Closed-form bounds for the trityl radical in the Hubbard model

The molecule is C₁₉H₁₅, with the SMILES c1ccc([C](c2ccccc2)c2ccccc2)cc1. Its 19 carbons, numbered in that order, have one π orbital each, and the 21 bonds are 1–2–…–11, 12–13–14–15–16–17, 18–19, 1–19, 4–18, 5–12, 6–11 and 12–17. The Hamiltonian is H = −t Σ hᵢⱼ + U Σ nᵢ↑nᵢ↓, where hᵢⱼ = Σσ (c†ᵢσ cⱼσ + h.c.) hops along a bond. Here t = 1 and U = 12, so energies are in units of t.

We bracket E₀, the lowest energy of this finite lattice model with 19 π electrons, from the bond graph and its spectrum. Working figures are rounded, while bounds come from interval arithmetic.

Bounds are rounded outwards (lower ones down, upper ones up), and working figures to the nearest. Gaps and percentages come from the printed bounds, and a percentage after “at least” is rounded down.

The graph is bipartite, with the 10 atoms 1, 3, 5, 7, 9, 11, 13, 15, 17 and 18 on one sublattice and nine on the other, so by Lieb's theorem the ground state has spin 1/2. Its adjacency matrix A has one zero eigenvalue, and the others are ±x, where y = x² solves y⁹ − 21y⁸ + 183y⁷ − 867y⁶ + 2463y⁵ − 4371y⁴ + 4881y³ − 3333y² + 1272y − 208 = 0. So x = 2.39417, 2 (twice), 1.50597 and 1 (five times). Dropping the repulsion gives E₀ ≥ −2Σx ≥ −25.801.

Langer and Mattis's bound splits H − 57 by spin, into two copies of Tσ + 3Σsᵢ(nᵢσ − ½), where Tσ is one spin's hopping and sᵢ = 2nᵢ,−σ − 1 = ±1 is conserved. With s the diagonal matrix of those signs, each is at least −½tr√(A² + 9 − 3(As + sA)). Changing sign on one sublattice reverses only the last term, so by concavity it can be dropped:
E₀ ≥ 57 − tr√(A² + 9) ≈ 57 − 2(3.8382 + 2×3.6056 + 3.3568 + 5×3.1623) − 3 = −6.4354, and the certified bound is E₀ ≥ −6.436.

Counting closed walks avoids the eigenvalues. From tr A² = 42, Jensen's inequality gives E₀ ≥ 57 − 19√(42/19 + 9) ≥ −6.617. The graph has 21 bonds, 27 two-bond paths, 36 three-bond paths, four three-armed stars and three 6-cycles, so tr A⁴ = 2×21 + 4×27 = 150 and tr A⁶ = 2×21 + 12×27 + 6×36 + 12×4 + 12×3 = 666. The Gauss rule with these moments of y = x² has nodes at the roots of 181y² − 1059y + 912, 1.0494 and 4.8014, with weights 13.1202 and 5.8798. It can only overestimate √(y + 9), whose fourth derivative is negative, so E₀ ≥ −6.436, which recovers 100% of the 0.181 that Jensen lost at these digits.

For upper bounds, let the two spins fill the negative levels of −A with opposite staggered potentials ±Δ. At Δ = 5.8, with ω = √(x² + Δ²), each eigenvalue ±x contributes −x²/ω to the hopping energy and Δ/ω to the total staggered moment.

x | eigenvalues | ω | x²/ω | Δ/ω
2.39417 | 2 | 6.27472 | 0.91351 | 0.92434
2.00000 | 4 | 6.13514 | 0.65198 | 0.94537
1.50597 | 2 | 5.99232 | 0.37848 | 0.96791
1.00000 | 10 | 5.88558 | 0.16991 | 0.98546
0.00000 | 1 | 5.80000 | 0.00000 | 1.00000

The hopping energy is −6.89100, and the moment per atom is m = 0.969504. Each atom's double occupancy is (1 − mᵢ²)/4, and uneven moments only lower the total, so this spin-density wave's repulsion is at most 57(1 − m²) ≈ 3.42353, and E₀ ≤ −3.467.

A product of singlets puts the six-electron ground state on the hexagons {1, 2, 3, 4, 18, 19}, {6, 7, 8, 9, 10, 11} and {12, 13, 14, 15, 16, 17} (at most −1.3998 each), and leaves one electron on atom 5. The other three bonds average to zero, so E₀ ≤ −4.199.

With the product of singlets, −6.436 ≤ E₀ ≤ −4.199, a gap of 53% of that state's binding energy from separate atoms. A matrix-product state of bond dimension 200 reaches −4.624, so at least 18% of that gap is on the upper side. Redoing the closed-form constructions at other U gives:

U | E₀ ≥ | ≤ spin-density wave | ≤ product of singlets | gap to the best of these
0.5 | −23.661 | −23.431 | −21.825 | 0.98%
1 | −21.738 | −21.070 | −19.803 | 3.2%
2 | −18.492 | −16.401 | −16.228 | 13%
4 | −13.892 | −9.742 | −11.006 | 26%
8 | −8.921 | −5.142 | −6.144 | 45%
16 | −4.992 | −2.611 | −3.180 | 57%